A few dressed operators in place of all of T1 and T2: 12 electrons in 8 orbitals of sulfur dioxide with its S–O3 bond stretched to 1.65 Å

Sulfur dioxide (O₂S, SMILES O=S=O, with its heavy atoms numbered from the left), with its S–O3 bond stretched from 1.43 to 1.65 Å. It lies in the xy plane. Bond lengths in Å: O1–S 1.43. We keep 12 electrons in 8 localized RHF/6-31G orbitals, and freeze the other 20. Filled in the mean field: 1 = σ(O1–S), 2 = sp(O1), 3 = sp(S), 4 = p(O1), 5 = πz(O1–S), 6 = σ(S–O3). Empty: 7 = πz*(O1–S–O3), 8 = σ*(O1–S).

H = Σ h_pq E_pq + ½ Σ (pq|rs)(E_pq E_rs − δ_qr E_ps), where E_pq = a_p†a_q + b_p†b_q, and a and b annihilate up and down electrons. Our bounds are for this finite model, defined by these rounded integrals, with h_pq = h_qp, (pq|rs) = (qp|rs) = (rs|pq) and all others zero. Repulsion integrals under 15 were replaced by their mean field. All energies are in millihartree.
h11 = −6922, h22 = −6351, h33 = −4685, h44 = −6100, h55 = −5730, h66 = −4667, h77 = −4779, h88 = −5067, h12 = −466, h13 = −214, h14 = 15, h16 = −101, h18 = −702, h23 = 38, h26 = 18, h28 = −195, h34 = 67, h36 = −219, h38 = 410, h46 = −166, h48 = 65, h57 = −768, h68 = 88
(11|11) = 800, (11|22) = 562, (11|33) = 388, (11|44) = 630, (11|55) = 577, (11|66) = 354, (11|77) = 452, (11|88) = 604, (22|22) = 860, (22|33) = 258, (22|44) = 719, (22|55) = 585, (22|66) = 239, (22|77) = 414, (22|88) = 481, (33|33) = 615, (33|44) = 287, (33|55) = 342, (33|66) = 385, (33|77) = 392, (33|88) = 413, (44|44) = 746, (44|55) = 566, (44|66) = 273, (44|77) = 413, (44|88) = 509, (55|55) = 550, (55|66) = 304, (55|77) = 429, (55|88) = 480, (66|66) = 660, (66|77) = 396, (66|88) = 366, (77|77) = 424, (77|88) = 420, (88|88) = 520
(12|12) = 25, (13|13) = 16, (14|14) = 58, (15|15) = 58, (17|17) = 17, (18|18) = 145, (24|24) = 120, (25|25) = 81, (27|27) = 46, (28|28) = 39, (35|35) = 25, (36|36) = 23, (37|37) = 52, (38|38) = 51, (45|45) = 26, (48|48) = 24, (57|57) = 136, (58|58) = 24, (68|68) = 15, (78|78) = 23
(11|12) = 48, (11|13) = 23, (11|16) = 15, (11|18) = 123, (11|23) = −16, (11|28) = 58, (11|38) = −74, (11|46) = 25, (11|57) = 102, (11|68) = −24, (22|18) = 168, (22|28) = −59, (22|38) = −55, (22|48) = −23, (22|57) = 215, (22|68) = −18, (33|14) = −19, (33|18) = −73, (33|28) = 42, (33|38) = 22, (33|46) = 15, (33|57) = −83, (33|68) = 26, (44|12) = 45, (44|18) = 167, (44|38) = −60, (44|48) = −20, (44|57) = 177, (44|68) = −18, (55|12) = 32, (55|18) = 96, (55|28) = 17, (55|38) = −49, (55|46) = 15, (55|57) = 121, (66|14) = 16, (66|18) = −57, (66|28) = 34, (66|36) = 38, (66|38) = 21, (66|46) = −20, (66|57) = −68, (77|18) = 21, (77|28) = 24, (77|38) = −18, (77|57) = 18, (88|12) = 23, (88|18) = 69, (88|28) = 38, (88|38) = −34, (88|46) = 15, (88|57) = 54
(12|18) = 31, (12|28) = 21, (12|57) = 22, (13|38) = −24, (14|24) = 50, (14|48) = 26, (15|25) = 36, (15|27) = 30, (15|37) = −19, (15|78) = 31, (17|25) = 18, (17|58) = 18, (18|38) = −18, (18|57) = 108, (24|48) = 18, (25|27) = 59, (28|57) = −17, (35|37) = −36, (36|38) = 18, (38|57) = −21, (45|47) = 16

Can we bound the energy E of the lowest singlet to within 1.5 with a few well-chosen sums of cubic operators? The variational 2-RDM (two-electron reduced density matrix) lower bound, or bootstrap, is a semidefinite program. Its unknowns are the one- and two-body moments (expectation values), and it minimizes ⟨H⟩ under conditions that the true state meets. The moments that it finds, the minimizer, need not be those of any state. They can be taken real, and averaged over spin rotations and the changes of orbitals' signs that leave H unchanged. We start with the sum rules ⟨N⟩ = 12, ⟨E_pq N⟩ = 12⟨E_pq⟩ and ⟨S²⟩ = 0, and with ⟨O†O⟩ ≥ 0 for every O that removes two electrons (the P condition), adds two (Q) or moves one (G). The three-index conditions T1 and T2 are large, so we impose them only on a few chosen operators, such as eigenvectors of their matrices at the current minimizer. Each can give a separate inequality, or a row of a small matrix, which covers their combinations too. At each step we try further conditions, shortlist them by their results, and from that list keep the cheapest that meets the target, or else the cheapest that gains at least two thirds as much as the best.

For orbital 1, say, α1 = a1†a1, β1 = b1†b1, α1′ = 1 − α1, n1 = E11, m1 = 2 − n1, S1 is its spin, and z1 and d1 project on zero and double occupation. A configuration lists the number of electrons in each orbital. The upper bound comes from a truncated configuration-interaction (CI) trial state, here multireference CISD (up to two electrons moved from 22222200 or 22220220), at −39731.53. Its main configurations, with their weights rounded down, are 22222200 94.1%, 22220220 2.7%, 12221211 1.1%, 22221210 0.45%, 02222202 0.30%, 21221211 0.21%. We build several such states with the help of full CI, which is affordable here, and pick one with a small error. Full CI also guides the search, by showing how much is left to gain. Numbers are computed in floating point unless they are called proved. Proved bounds are rounded outwards. Unproved energies and gains can be off by 1 in their last digit, as we round them so that they add up. Working uses the printed numbers, an expectation value given without working uses the unrounded moments, and a 0 may be a small number rounded.

Step 1. P, Q and G give −39735.44, which leaves a gap of 3.91. We show a few of the moments, rounded, in units of 10⁻⁵. We mostly pick ones that differ a lot from the trial state's, or that a test below depends on.
moment | meaning | trial state | minimizer
n7 | electrons in πz*(O1–S–O3) | 8531 | 9536
z5 | πz(O1–S) empty | 2901 | 3175
m3n8 | holes in sp(S) times electrons in σ*(O1–S) | 704 | 1458
n7n8 | electrons in πz*(O1–S–O3) times electrons in σ*(O1–S) | 1909 | 3148
S5·S8 | spin correlation of πz(O1–S) and σ*(O1–S) | 320 | 469
E81² | a pair from σ(O1–S) to σ*(O1–S) | −11297 | −12586
E71E85 | electrons from σ(O1–S) to πz*(O1–S–O3) and from πz(O1–S) to σ*(O1–S) | 4115 | 2441
Against the trial state, the minimizer changes the terms of H that move no electrons by +8.8. Among the others, it saves most on moving two electrons from σ(O1–S) and πz(O1–S) to πz*(O1–S–O3) and σ*(O1–S) (−2.1), then a pair from σ(O1–S) to σ*(O1–S) (−1.9), then a pair from πz(O1–S) to πz*(O1–S–O3) (−1.7).
With K = n7 + n8 electrons excited, ⟨K(K − 1)⟩/⟨K⟩ would be 1 for double excitations alone. It is 1.01 in the trial state and 1.19 in the minimizer, whose excitations come in larger bunches.

Erdahl's T1 condition is ⟨O†O + OO†⟩ ≥ 0 for any sum O of products of three annihilators. The three-body terms cancel. T2 is like T1, but for products of a creator followed by two annihilators.
We count one eigenvector for each spin multiplet, and mark the quartets with a star. T1's lowest eigenvalues are −212, −191, −156, −121, −93, −40, −39, −29, −17. T2's lowest eigenvalues are −477, −453, −408, −405, −372, −315, −299, −287, −283*. The lowest eigenvector of T2 begins 0.46 a5†a7b5 − 0.26 b7†b7b5 − 0.26 a7†b7a5 − 0.24 a5†b7a5 − 0.23 a1†a8b5. These terms carry 46% of its weight, and on their own give ⟨O†O + OO†⟩ = 5096, so the small terms are what makes it negative.

To find the numbered tests, we scan thousands of simple three-index inequalities at the minimizer, and pick a few that it breaks, favouring short ones with a large estimated gain.

(1) This tests the spins and occupations of πz(O1–S), πz*(O1–S–O3) and σ*(O1–S) with the T2 operators u = b5†a5a7, v = b8†a7a8 and w = b8†a5a8, writing (u,v) for ⟨u†v + vu†⟩.
(u,u) = ⟨α5β5′α7 + α5′β5α7′⟩ = ⟨½ m5 − z5 + ⅔ S5·S7⟩ = ½(8387) − 3175 + ⅔(−1324) ≈ 136
(v,v) = ⟨α7α8β8′ + α7′α8′β8⟩ = ⟨½ n8 − d8 + ⅔ S7·S8⟩ = ½(3396) − 856 + ⅔(−624) = 426
(w,w) = ⟨α5α8β8′ + α5′α8′β8⟩ = ⟨½ n8 − d8 + ⅔ S5·S8⟩ = ½(3396) − 856 + ⅔(469) ≈ 1155
(u,v) = ⟨a5†b8†b5a8⟩ = ⟨−⅔ S5·S8⟩ = −⅔(469) ≈ −313
(u,w) = ⟨−a7†b8†b5a8⟩ = ⟨−⅙ E75n8 − ⅓ E85E78⟩ = −⅙(254) − ⅓(−450) ≈ 108
(v,w) = ⟨a7†a5α8 − a7†a5β8⟩ = ⟨−⅙ E75n8 − ⅓ E85E78⟩ = −⅙(254) − ⅓(−450) ≈ 108
For O = 7u + 4v − w, (O,O) = 49(136) + 16(426) + 1155 + 56(−313) − 14(108) − 8(108) = −5269, which is impossible. The trial state gives 1223. Mixing in 5269/6492 ≈ 81% of the trial state would repair it, so alone it can close at most that much of the gap.

T2′ extends T2 by letting each of its two squares add its own single annihilators, on any of the same orbitals, to O. Three sets in braces give the orbitals for each of O's three factors. Eigenvectors halfway to the trial state are taken at the mean of its moments and the minimizer's. Hastings's perturbative operators are [T, a_p] for empty p and [T†, a_p] for filled p, where T = ½ Σ (pi|qj) E_pi E_qj/(ε_i + ε_j − ε_p − ε_q), over filled i, j and empty p, q, has the double excitations of first-order perturbation theory, and ε is the diagonal of the Fock matrix.
A condition's cost is its number of Lagrange multipliers: one for an equation or inequality, and r(r + 1)/2 for each spin block with r rows, which makes 6304 for P, Q and G. Its gain is the rise in the bound when we add it and solve again.
To search for good orbitals for a type of condition, we estimate the gains of many choices, solve with up to three of the most promising, and list the best. Other candidates may just take the orbitals of a numbered test. In all we solve with 13 conditions, and list 12.
condition | cost | gain
lowest T1 eigenvector | 1 | 0.18
(1) alone | 1 | 0.03
7 lowest T1 eigenvectors as separate inequalities | 7 | 0.29
7 lowest T2 eigenvectors as separate inequalities | 7 | 0.81
14 lowest T2 eigenvectors as separate inequalities | 14 | 0.92
6 lowest T1 eigenvectors halfway to the trial state as one matrix | 21 | 0.41
7 lowest T2 eigenvectors halfway to the trial state as one matrix | 22 | 0.88
7 lowest T1 eigenvectors as one matrix | 28 | 0.41
7 lowest T2 eigenvectors as one matrix | 28 | 0.86
T2 on {5,7,8}†{7}{5,8} | 99 | 0.04
T2′ on the commutators [H, a_p] | 300 | 0.00
T2′ on the perturbative operators | 300 | 0.00
We keep the 7 lowest T2 eigenvectors as separate inequalities, and the gap falls to 3.10.

Step 2. The unit is now 10⁻⁴.
moment | meaning | trial state | minimizer
n7 | electrons in πz*(O1–S–O3) | 853 | 923
z2 | sp(O1) empty | 11 | 16
n7n8 | electrons in πz*(O1–S–O3) times electrons in σ*(O1–S) | 191 | 270
E21 | an electron from σ(O1–S) to sp(O1) | 83 | 96
E71E85 | electrons from σ(O1–S) to πz*(O1–S–O3) and from πz(O1–S) to σ*(O1–S) | 411 | 308

T1's lowest eigenvalues are −9.7, −6.5, −4.5, −4.2, −1.0, −0.3. T2's lowest eigenvalues are −26, −22, −20, −17, −16, −14*, −14, −14, −14*. The lowest eigenvector of T2 begins 0.47 a8†b8a5 − 0.39 a8†b8a7 − 0.26 a5†b5a5 + 0.24 b8†b8b5 − 0.24 a1†b8a5. These terms carry 56% of its weight, and on their own give ⟨O†O + OO†⟩ = 673.

(2) This tests the amplitude for moving an electron from σ(O1–S) to sp(O1) with the T2 operators u = b2†a1a2, v = b1†a1a2 and w = b1†a2a8.
(u,u) = ⟨α1α2β2′ + α1′α2′β2⟩ = ⟨½ m2 − z2 + ⅔ S1·S2⟩ = ½(66) − 16 + ⅔(−4) ≈ 14.3
(v,v) = ⟨α1β1′α2 + α1′β1α2′⟩ = ⟨½ m1 − z1 + ⅔ S1·S2⟩ = ½(228) − 38 + ⅔(−4) ≈ 73
(w,w) = ⟨β1′α2α8 + β1α2′α8′⟩ = ⟨½ m2 − ¼ m1m2 + ¼ m1n8 − ¼ m2n8 + ⅓ S1·S2 + ⅓ S1·S8 + ⅓ S2·S8⟩ = ½(66) − ¼(12) + ¼(307) − ¼(61) + ⅓(−4) + ⅓(−88) + ⅓(−19) = 54.5
(u,v) = ⟨−b2†b1 + b2†b1α1′ + b2†b1α2′⟩ = ⟨−½ E21 + ½ m2E21 + ½ E21m1⟩ = −½(96) + ½(13) + ½(15) = −34
(u,w) = ⟨a8†b2†b1a1⟩ = ⟨½ E21E81⟩ = ½(3) = 1.5
(v,w) = ⟨−a8†a1β1′ + a8†a1α2′⟩ = ⟨−½ E81m1 + ⅙ E81m2 + ⅙ E82E21⟩ = −½(−7) + ⅙(9) + ⅙(3) = 5.5
For O = 11u + 5v − w, (O,O) = 121(14.3) + 25(73) + 54.5 + 110(−34) − 22(1.5) − 10(5.5) ≈ −218, which is impossible. The trial state gives 60. So alone it can close at most 218/278 ≈ 78% of the gap.

We solve with 11 conditions, and list 10.
condition | cost | gain
lowest T1 eigenvector | 1 | 0.05
lowest T2 eigenvector | 1 | 0.17
(2) alone | 1 | 0.05
6 lowest T1 eigenvectors as separate inequalities | 6 | 0.13
7 lowest T2 eigenvectors as separate inequalities | 7 | 0.42
4 lowest T1 eigenvectors halfway to the trial state as one matrix | 10 | 0.13
6 lowest T1 eigenvectors as one matrix | 21 | 0.19
7 lowest T2 eigenvectors as one matrix | 22 | 0.69
7 lowest T2 eigenvectors in one matrix with those kept | 92 | 0.90
T2 on {1,2}†{2}{1,3,8} | 99 | 0.06
We keep the 7 lowest T2 eigenvectors as one matrix, and the gap falls to 2.41.

Step 3.
moment | meaning | trial state | minimizer
m3 | holes in sp(S) | 89 | 115
m3n7 | holes in sp(S) times electrons in πz*(O1–S–O3) | 110 | 159
n7n8 | electrons in πz*(O1–S–O3) times electrons in σ*(O1–S) | 191 | 246
E81² | a pair from σ(O1–S) to σ*(O1–S) | −1130 | −1185
E81E75 | electrons from σ(O1–S) to σ*(O1–S) and from πz(O1–S) to πz*(O1–S–O3) | −2011 | −2084

T1's lowest eigenvalues are −12, −9.9, −5.4, −4.0, −2.8, −1.2, 0.0. T2's lowest eigenvalues are −20, −16, −15, −12, −12, −10, −10, −9.8*, −9.6. The lowest eigenvector of T2 begins 0.65 a8†b7a7 − 0.28 a8†b7a5 + 0.26 b1†b7b5 − 0.24 a8†b8a8 + 0.22 a1†b7a5. These terms carry 67% of its weight, and on their own give ⟨O†O + OO†⟩ = 72.

condition | cost | gain
3 lowest T1 eigenvectors halfway to the trial state as one matrix | 6 | 0.10
7 lowest T1 eigenvectors as separate inequalities | 7 | 0.07
7 lowest T2 eigenvectors as separate inequalities | 7 | 0.28
7 lowest T2 eigenvectors halfway to the trial state as one matrix | 22 | 0.25
7 lowest T1 eigenvectors as one matrix | 28 | 0.13
7 lowest T2 eigenvectors as one matrix | 28 | 0.34
7 lowest T2 eigenvectors in one matrix with those kept | 211 | 0.47
T2′ on the commutators [H, a_p] | 300 | 0.00
T2′ on the perturbative operators | 300 | 0.01
We keep the 7 lowest T2 eigenvectors as one matrix, and the gap falls to 2.07.

Step 4. The unit is now 10⁻⁵.
moment | meaning | trial state | minimizer
m3 | holes in sp(S) | 887 | 1087
n7 | electrons in πz*(O1–S–O3) | 8531 | 9051
z2 | sp(O1) empty | 105 | 153
E21 | an electron from σ(O1–S) to sp(O1) | 829 | 849
E75 | an electron from πz(O1–S) to πz*(O1–S–O3) | −7429 | −8062
Against the trial state, the minimizer changes the terms of H that move no electrons by +3.59. Among the others, it saves most on moving an electron from πz(O1–S) to πz*(O1–S–O3) (−0.91), then an electron from σ(O1–S) to σ*(O1–S) (−0.80), then a pair from σ(O1–S) to σ*(O1–S) (−0.61).

T1's lowest eigenvalues are −84, −32, −23, −13, −5.1, −2.5. T2's lowest eigenvalues are −104, −102, −79, −70, −68*, −67, −65, −64, −60.

(3) This tests the amplitude for moving an electron from σ(O1–S) to sp(O1) with the T2 operators u = b2†a1a2 and v = b1†a1a2.
(u,u) = ⟨α1α2β2′ + α1′α2′β2⟩ = ⟨½ m2 − z2 + ⅔ S1·S2⟩ = ½(568) − 153 + ⅔(−33) = 109
(v,v) = ⟨α1β1′α2 + α1′β1α2′⟩ = ⟨½ m1 − z1 + ⅔ S1·S2⟩ = ½(2122) − 368 + ⅔(−33) = 671
(u,v) = ⟨−b2†b1 + b2†b1α1′ + b2†b1α2′⟩ = ⟨−½ E21 + ½ m2E21 + ½ E21m1⟩ = −½(849) + ½(127) + ½(155) = −283.5
For O = 5u + 2v, (O,O) = 25(109) + 4(671) + 20(−283.5) = −261, which is impossible. The trial state gives 106. So alone it can close at most 261/367 ≈ 71% of the gap.

condition | cost | gain
lowest T1 eigenvector | 1 | 0.04
lowest T2 eigenvector | 1 | 0.04
(3) alone | 1 | 0.02
6 lowest T1 eigenvectors as separate inequalities | 6 | 0.04
7 lowest T2 eigenvectors as separate inequalities | 7 | 0.11
6 lowest T1 eigenvectors as one matrix | 21 | 0.05
7 lowest T2 eigenvectors as one matrix | 22 | 0.15
7 lowest T2 eigenvectors in one matrix with those kept | 354 | 0.32
We keep the 7 lowest T2 eigenvectors in one matrix with those kept, and the gap falls to 1.75.

Step 5.
moment | meaning | trial state | minimizer
m4 | holes in p(O1) | 69 | 176
z2 | sp(O1) empty | 105 | 151
S4·S7 | spin correlation of p(O1) and πz*(O1–S–O3) | 0 | −50
E73² | a pair from sp(S) to πz*(O1–S–O3) | −8240 | −9334
E21m1 | an electron from σ(O1–S) to sp(O1), times holes in σ(O1–S) | 168 | 148

T1's lowest eigenvalues are −17, −7.6, −2.3. T2's lowest eigenvalues are −58, −55, −51, −49, −48, −45, −42, −41*, −40. The lowest eigenvector of T2 begins 0.34 b1†b8b1 + 0.31 b7†b8b5 + 0.29 a7†b8a5 + 0.19 a5†b7a1 + 0.18 a1†b8a1. These terms carry 36% of its weight, and on their own give ⟨O†O + OO†⟩ = 25537.

(4) This tests the amplitude for moving an electron from σ(O1–S) to sp(O1) with the T2 operators u = b2†a1a2, v = b1†a1a2 and w = b2†a1a8.
(u,u) = ⟨α1α2β2′ + α1′α2′β2⟩ = ⟨½ m2 − z2 + ⅔ S1·S2⟩ = 105
(v,v) = ⟨α1β1′α2 + α1′β1α2′⟩ = ⟨½ m1 − z1 + ⅔ S1·S2⟩ = 656
(w,w) = ⟨α1β2′α8 + α1′β2α8′⟩ = ⟨½ m1 − ¼ m1m2 − ¼ m1n8 + ¼ m2n8 + ⅓ S1·S2 + ⅓ S1·S8 + ⅓ S2·S8⟩ = 121
(u,v) = ⟨−b2†b1 + b2†b1α1′ + b2†b1α2′⟩ = ⟨−½ E21 + ½ m2E21 + ½ E21m1⟩ = −277
(u,w) = ⟨−a8†a2α1′ + a8†a2β2′⟩ = ⟨½ E82m2 − ⅙ E82m1 − ⅙ E81E12⟩ = −17
(v,w) = ⟨−a8†b1†b2a2⟩ = ⟨−½ E12E82⟩ = 6
For O = 7u + 3v + w, (O,O) = 49(105) + 9(656) + 121 + 42(−277) + 14(−17) + 6(6) = −666, which is impossible. The trial state gives 219. So alone it can close at most 666/885 ≈ 75% of the gap.

We solve with 10 conditions, and list 9.
condition | cost | gain
lowest T1 eigenvector halfway to the trial state | 1 | 0.00
lowest T2 eigenvector | 1 | 0.10
(4) alone | 1 | 0.03
3 lowest T1 eigenvectors as separate inequalities | 3 | 0.01
3 lowest T1 eigenvectors as one matrix | 6 | 0.01
7 lowest T2 eigenvectors as separate inequalities | 7 | 0.14
7 lowest T2 eigenvectors as one matrix | 28 | 0.17
T2 on {1,2}†{2}{1,3,8} | 99 | 0.05
7 lowest T2 eigenvectors in one matrix with those kept | 564 | 0.22
We keep the 7 lowest T2 eigenvectors as one matrix, and the gap falls to 1.58.

Step 6. The unit is now 10⁻⁴.
moment | meaning | trial state | minimizer
m5 | holes in πz(O1–S) | 785 | 878
n7 | electrons in πz*(O1–S–O3) | 853 | 969
S5·S7 | spin correlation of πz(O1–S) and πz*(O1–S–O3) | −139 | −165
E75 | an electron from πz(O1–S) to πz*(O1–S–O3) | −743 | −969
E75² | a pair from πz(O1–S) to πz*(O1–S–O3) | −3257 | −3388

T1's lowest eigenvalue is −3.1. T2's lowest eigenvalues are −5.8, −5.4, −4.7, −4.6, −4.1, −3.9, −3.8, −3.6, −3.5. The lowest eigenvector of T2 begins 0.43 a5†a7b5 + 0.34 b5†b7b5 − 0.29 a5†b8a1 − 0.23 a7†b8a8 − 0.19 b5†b8b1. These terms carry 47% of its weight, and on their own give ⟨O†O + OO†⟩ = 1189.

condition | cost | gain
lowest T1 eigenvector | 1 | 0.01
lowest T1 eigenvector halfway to the trial state | 1 | 0.01
7 lowest T2 eigenvectors as separate inequalities | 7 | 0.05
7 lowest T2 eigenvectors halfway to the trial state as one matrix | 22 | 0.11
7 lowest T2 eigenvectors as one matrix | 28 | 0.06
7 lowest T2 eigenvectors in one matrix with those kept | 823 | 0.16
We keep the 7 lowest T2 eigenvectors halfway to the trial state as one matrix, and the gap falls to 1.47.

These six additions cost 461, and meet the target. Leaving out each addition in turn would lose 0.00, 0.00, 0.00, 0.47, 0.23 and 0.11. So step 3's addition, the costliest that the target can spare, could now be dropped, which would save 28 and leave a gap of 1.47. For comparison, P, Q and G would leave 3.21 with all of T1 at a cost of 15792, or 0.66 with all of T2′ at a cost of 164856.

For the conditions that we kept, the Lagrange multipliers write H as a constant plus terms with nonnegative expectation values (a sum-of-squares certificate, too long to print). Rounding them and the trial state, checking in exact arithmetic and rounding the result outwards proves −39733.00 ≤ E ≤ −39731.52.
Evaluating the certificate in the trial state shows where the remaining gap is, rounded so as to add up: 0.51 in Q, 0.32 in G, 0.43 in step 4's addition, 0.18 in step 5's addition and 0.03 in step 6's addition. The other conditions have under 0.01 each. Full CI gives −39732.05, so 0.52 of the gap is the trial state's own error.